Is the CCSD density matrix that of any state? Fluoramine (H₂NF) with N–F at 1.7 Å, (12e, 9o)

The model geometry is Cs, with these bond lengths in Å: N–F 1.40; each N–H 1.03. Angles: H1–N–H2 104°, H1–N–F 103°. From there N–F is set to 1.7 Å, the pieces moving rigidly. H is the Coulomb Hamiltonian of 12 electrons in the 9 natural orbitals of a ¹A′ CASSCF/cc-pVDZ solution, with 3 inner orbitals (3 a′) kept full. This finite model is defined by its integrals in double precision, and its lower bounds say nothing about the continuum.

Orbitals (Cs labels; main atomic weights):
1 (a″): F 2p
2 (a′): F 2s
3 (a′): on N; N 2s 65%, N 2p 25%
4 (a′): σ(N–H); N 2p 58%, H 1s 32%
5 (a″): σ(N–H); N 2p 60%, H 1s 39%
6 (a′): σ(N–F); F 2p 62%, N 2p 37%
7 (a′): σ*(N–F); N 2p 57%, F 2p 36%
8 (a″): σ*(N–H); H 1s 59%, N 2p 36%
9 (a′): σ*(N–H); H 1s 54%, N 2p 19%, non-valence 11%

The determinant Φ with occupations |222222000⟩ lies at −154.9217 hartree. E is H's lowest singlet eigenvalue, in millihartree (mEh) from there, and −E will be called the correlation energy. Which positivity conditions do the CCSD moments break, and does that take the CCSD energy below E?

Energy bounds are rounded outwards (lower ones down, upper ones up), and the Hartree–Fock, MP2, CCSD and CCSD(T) energies towards E. The bounds' gaps, and the percentages that follow, come from the printed numbers.

⟨H⟩ is linear in the one- and two-electron density matrices (the moments), so its minimum under conditions that every state obeys is a lower bound, here certified in interval arithmetic. The minimizing moments are called the optimum. With annihilators a, occupations n = a†a and their total N, ⟨B†B⟩ ≥ 0 for any linear combination B of monomials aa (D), a†a† (Q) or a†a (G). For aaa (T1) or a†aa (T2), the three-electron terms cancel in ⟨B†B + BB†⟩ ≥ 0. The moments are spin-invariant, and obey the sum rules ⟨X(N − 12)⟩ = ⟨XS_z⟩ = 0 for X = 1 or a†a.

Full CI (1,292 ¹A′ functions) gives a state Ψ with the leading weights |222222000⟩ 0.908, |222220200⟩ 0.063, |222112011⟩ 0.0081, |222202020⟩ 0.0051, |222022002⟩ 0.0044, |222121101⟩ 0.0019. Ψ proves E ≤ −124.455 and is numerically exact, so a lower bound's gap to that is its own slack. MP2, CCSD (iterated from the CISD amplitudes) and CCSD(T) are floating-point values for the same H, on the restricted Hartree–Fock solution that Φ relaxes to. Its HOMO–LUMO gap is 0.69 hartree. In mEh from Φ, it lies at −2.588, MP2 at −90.358, CCSD at −122.983 and CCSD(T) at −124.248.

The CCSD moments are symmetrized matrix elements between its left (Λ) and right states. They obey the sum rules and give its energy, but since the two states differ, squares need not be positive. Like the optima, they are uncertified. In this selection, n with no arrow counts both spins, and S is an orbital's spin.
rounded mean of | Ψ | CCSD | DQG+T1+T2 | DQG
n₁ | 2.000 | 2.000 | 2.000 | 2.000
n₂ | 1.999 | 2.000 | 1.999 | 1.999
n₃ | 1.996 | 1.996 | 1.996 | 1.990
n₄ | 1.977 | 1.978 | 1.977 | 1.973
n₅ | 1.975 | 1.975 | 1.975 | 1.972
n₆ | 1.865 | 1.870 | 1.865 | 1.862
n₇ | 0.139 | 0.134 | 0.139 | 0.149
n₈ | 0.025 | 0.024 | 0.025 | 0.029
n₉ | 0.024 | 0.023 | 0.024 | 0.027
a†₇↑a†₇↓a₆↓a₆↑ | −0.245 | −0.242 | −0.245 | −0.248
a†₈↑a†₈↓a₅↓a₅↑ | −0.074 | −0.074 | −0.074 | −0.076
a†₉↑a†₉↓a₄↓a₄↑ | −0.069 | −0.069 | −0.069 | −0.075
S₄·S₅ | −0.005 | −0.005 | −0.006 | −0.006
S₈·S₉ | −0.005 | −0.005 | −0.006 | −0.005

An eigenvalue is the least value of a condition's mean square over B with coefficients of norm 1. For the CCSD moments:
condition | eigenvalue | its operator B
D | −0.00008 | 0.66 a₉↓a₉↑ + 0.59 a₈↓a₈↑ − 0.29 a₇↓a₇↑ + 0.25 a₉↓a₇↑ − 0.25 a₉↑a₇↓ + …
Q | −0.00011 | 0.78 a†₆↑a†₆↓ − 0.40 a†₄↑a†₄↓ − 0.25 a†₄↑a†₆↓ + 0.25 a†₄↓a†₆↑ − 0.24 a†₅↑a†₅↓ + …
G | −0.00024 | 0.42 a†₆↑a₇↑ + 0.42 a†₆↓a₇↓ + 0.39 a†₅↑a₈↑ + 0.39 a†₅↓a₈↓ − 0.39 a†₄↑a₉↑ + …
T1 | −0.00006 | 0.59 a₈↑a₇↓a₃↑ − 0.59 a₈↓a₇↑a₃↑ + 0.28 a₉↑a₈↓a₃↑ − 0.26 a₉↓a₈↑a₃↑ − 0.19 a₉↓a₉↑a₅↑ + …
T2 | −0.00036 | 0.54 n₇↓a₇↑ − 0.43 n₆↓a₇↑ − 0.35 n₆↑a₇↑ + 0.33 a†₇↓a₆↓a₆↑ − 0.14 a†₅↑a₈↑a₃↑ + …

CCSD violates D, for example on orbitals 3 [on N], 4, 5 [σ(N–H)] and 8, 9 [σ*(N–H)]. Take B₁ = a₅↑a₃↑, B₂ = a₅↑a₄↑ and B₃ = a₉↑a₈↑.
rounded mean of | Ψ | CCSD
B₁†B₁ = n₃↑n₅↑ | 0.985415 | 0.985715
B₂†B₂ = n₄↑n₅↑ | 0.976736 | 0.977053
B₃†B₃ = n₈↑n₉↑ | 0.000612 | 0.000419
B₁†B₂ = n₅↑a†₃↑a₄↑ | 0.000068 | 0.000095
B₁†B₃ = a†₃↑a†₅↑a₉↑a₈↑ | −0.003371 | −0.003353
B₂†B₃ = a†₄↑a†₅↑a₉↑a₈↑ | −0.020348 | −0.020160
For B = B₁ + 4B₂ + 193B₃, the last column gives ⟨B†B⟩ = 0.985715 + 16×0.977053 + 37249×0.000419 + 8×0.000095 − 386×0.003353 − 1544×0.020160 = −0.194644, against 6.691605 in Ψ.

CCSD violates Q, for example on orbitals 6 [σ(N–F)] and 7 [σ*(N–F)]. Take B₁ = a†₇↑a†₇↓ and B₂ = a†₆↑a†₆↓.
rounded mean of | Ψ | CCSD
B₁†B₁ = (1−n₇↑)(1−n₇↓) = 1 − n₇↑ − n₇↓ + n₇↑n₇↓ | 0.92807 | 0.93062
B₂†B₂ = (1−n₆↑)(1−n₆↓) = 1 − n₆↑ − n₆↓ + n₆↑n₆↓ | 0.06532 | 0.06311
B₁†B₂ = a₇↓a₇↑a†₆↑a†₆↓ = a†₆↑a†₆↓a₇↓a₇↑ | −0.24537 | −0.24244
In the last column the cross term's size exceeds the Cauchy–Schwarz limit √(0.93062×0.06311) = 0.24235. For B = 5B₁ + 19B₂, ⟨B†B⟩ = 25×0.93062 + 361×0.06311 − 190×0.24244 = −0.01539, against 0.16197 in Ψ.

CCSD violates G, for example on orbitals 4, 5 [σ(N–H)], 6 [σ(N–F)], 7 [σ*(N–F)] and 8 [σ*(N–H)]. Take B₁ = a†₇↑a₅↓, B₂ = a†₄↑a₈↓ and B₃ = a†₆↑a₈↓.
rounded mean of | Ψ | CCSD
B₁†B₁ = n₅↓(1−n₇↑) = n₅↓ − n₅↓n₇↑ | 0.919817 | 0.921487
B₂†B₂ = (1−n₄↑)n₈↓ = n₈↓ − n₄↑n₈↓ | 0.003630 | 0.003471
B₃†B₃ = (1−n₆↑)n₈↓ = n₈↓ − n₆↑n₈↓ | 0.001575 | 0.000602
B₁†B₂ = a†₅↓a₇↑a†₄↑a₈↓ = −a†₄↑a†₅↓a₈↓a₇↑ | 0.004663 | 0.004511
B₁†B₃ = a†₅↓a₇↑a†₆↑a₈↓ = a†₅↓a†₆↑a₈↓a₇↑ | −0.024704 | −0.023667
B₂†B₃ = −n₈↓a†₆↑a₄↑ | 0.000147 | 0.000134
For B = B₁ − 3B₂ + 35B₃, the last column gives ⟨B†B⟩ = 0.921487 + 9×0.003471 + 1225×0.000602 − 6×0.004511 − 70×0.023667 − 210×0.000134 = −0.021720, against 1.093734 in Ψ.

CCSD violates T1, for example on orbitals 1 [F 2p], 3 [on N], 5 [σ(N–H)], 6 [σ(N–F)], 7 [σ*(N–F)] and 8 [σ*(N–H)]. Take B₁ = a₅↑a₃↑a₁↑, B₂ = a₆↑a₅↑a₁↑ and B₃ = a₈↑a₇↑a₁↑ (braces are anticommutators).
rounded mean of | Ψ | CCSD
{B₁†, B₁} = n₁↑n₃↑n₅↑ + (1−n₁↑)(1−n₃↑)(1−n₅↑) = 1 − n₁↑ − n₃↑ − n₅↑ + n₁↑n₃↑ + n₁↑n₅↑ + n₃↑n₅↑ | 0.985236 | 0.985558
{B₂†, B₂} = n₁↑n₅↑n₆↑ + (1−n₁↑)(1−n₅↑)(1−n₆↑) | 0.920957 | 0.922613
{B₃†, B₃} = n₁↑n₇↑n₈↑ + (1−n₁↑)(1−n₇↑)(1−n₈↑) | 0.001136 | 0.000141
{B₁†, B₂} = −[n₁↑n₅↑ − (1−n₁↑)(1−n₅↑)]a†₃↑a₆↑ = (1 − n₁↑ − n₅↑)a†₃↑a₆↑ | −0.000068 | −0.000125
{B₁†, B₃} = [n₁↑ + (1−n₁↑)]a†₃↑a†₅↑a₈↑a₇↑ = a†₃↑a†₅↑a₈↑a₇↑ | 0.004095 | 0.003640
{B₂†, B₃} = [n₁↑ + (1−n₁↑)]a†₅↑a†₆↑a₈↑a₇↑ = a†₅↑a†₆↑a₈↑a₇↑ | −0.012473 | −0.011225
For B = B₁ − 3B₂ − 216B₃, the last column gives ⟨B†B + BB†⟩ = 0.985558 + 9×0.922613 + 46656×0.000141 + 6×0.000125 − 432×0.003640 − 1296×0.011225 = −0.251759, against 44.341425 in Ψ.

CCSD violates T2, for example on orbitals 1 [F 2p], 4, 5 [σ(N–H)], 6 [σ(N–F)], 7 [σ*(N–F)] and 8 [σ*(N–H)]. Take B₁ = a†₇↓a₅↑a₁↑, B₂ = a†₁↓a₈↑a₆↑, B₃ = a†₄↓a₈↑a₁↑ and B₄ = a†₆↓a₈↑a₁↑, with {B₁†, B₂} = 0.
rounded mean of | Ψ | CCSD
{B₁†, B₁} = n₁↑n₅↑(1−n₇↓) + (1−n₁↑)(1−n₅↑)n₇↓ = n₇↓ + n₁↑n₅↑ − n₁↑n₇↓ − n₅↑n₇↓ | 0.919813 | 0.921483
{B₂†, B₂} = (1−n₁↓)n₆↑n₈↑ + n₁↓(1−n₆↑)(1−n₈↑) | 0.066144 | 0.064774
{B₃†, B₃} = n₁↑(1−n₄↓)n₈↑ + (1−n₁↑)n₄↓(1−n₈↑) | 0.003792 | 0.003619
{B₄†, B₄} = n₁↑(1−n₆↓)n₈↑ + (1−n₁↑)n₆↓(1−n₈↑) | 0.001729 | 0.000745
{B₁†, B₃} = −[n₁↑ + (1−n₁↑)]a†₄↓a†₅↑a₈↑a₇↓ = −a†₄↓a†₅↑a₈↑a₇↓ | 0.004663 | 0.004511
{B₁†, B₄} = [n₁↑ + (1−n₁↑)]a†₅↑a†₆↓a₈↑a₇↓ = a†₅↑a†₆↓a₈↑a₇↓ | −0.024704 | −0.023667
{B₂†, B₃} = [n₈↑ + (1−n₈↑)]a†₄↓a†₆↑a₁↓a₁↑ = a†₄↓a†₆↑a₁↓a₁↑ | 0.000003 | 0.000016
{B₂†, B₄} = −[n₈↑ + (1−n₈↑)]a†₆↑a†₆↓a₁↓a₁↑ = −a†₆↑a†₆↓a₁↓a₁↑ | −0.003226 | −0.003014
{B₃†, B₄} = −[n₁↑n₈↑ − (1−n₁↑)(1−n₈↑)]a†₆↓a₄↓ = (1 − n₁↑ − n₈↑)a†₆↓a₄↓ | 0.000146 | 0.000133
For B = B₁ + 2B₂ − 3B₃ + 37B₄, the last column gives ⟨B†B + BB†⟩ = 0.921483 + 4×0.064774 + 9×0.003619 + 1369×0.000745 − 6×0.004511 − 74×0.023667 − 12×0.000016 − 148×0.003014 − 222×0.000133 = −0.021159, against 1.219548 in Ψ.

The lower bounds L are:
conditions | L | gap over −E | seconds
DQ | −430.784 | 246% | 0.9
DQG | −133.787 | 7.5% | 1.6
DQG+T1 | −128.703 | 3.4% | 3.6
DQG+T1+T2 | −124.686 | 0.19% | 32
Each comes with an identity ⟨H⟩ − L = a sum of squares, which holds for any moments that obey the sum rules. Split by condition, the certificates found give, in mEh:
certificate | moments | D | Q | G | T1 | T2 | rounding | ⟨H⟩ − L
DQ | Ψ | 63.774 | 242.554 | – | – | – | 0.001 | 306.329
DQ | CCSD | 64.667 | 243.134 | – | – | – | 0.000 | 307.801
DQG | Ψ | 0.405 | 2.502 | 6.424 | – | – | 0.001 | 9.332
DQG | CCSD | 0.415 | 2.723 | 7.667 | – | – | −0.001 | 10.804
DQG+T1 | Ψ | 0.033 | 0.735 | 1.586 | 1.892 | – | 0.002 | 4.248
DQG+T1 | CCSD | 0.041 | 0.805 | 3.044 | 1.830 | – | 0.000 | 5.720
DQG+T1+T2 | Ψ | 0.001 | 0.005 | 0.017 | 0.000 | 0.207 | 0.001 | 0.231
DQG+T1+T2 | CCSD | 0.002 | 0.043 | 0.069 | 0.000 | 1.590 | −0.001 | 1.703

CCSD is at least 1.472 mEh above E (about 1.2% of −E), although no state has its moments. CCSD(T) is at least 0.207 mEh above E (about 0.17% of −E). MP2 is at least 34.097 mEh above E (about 27% of −E).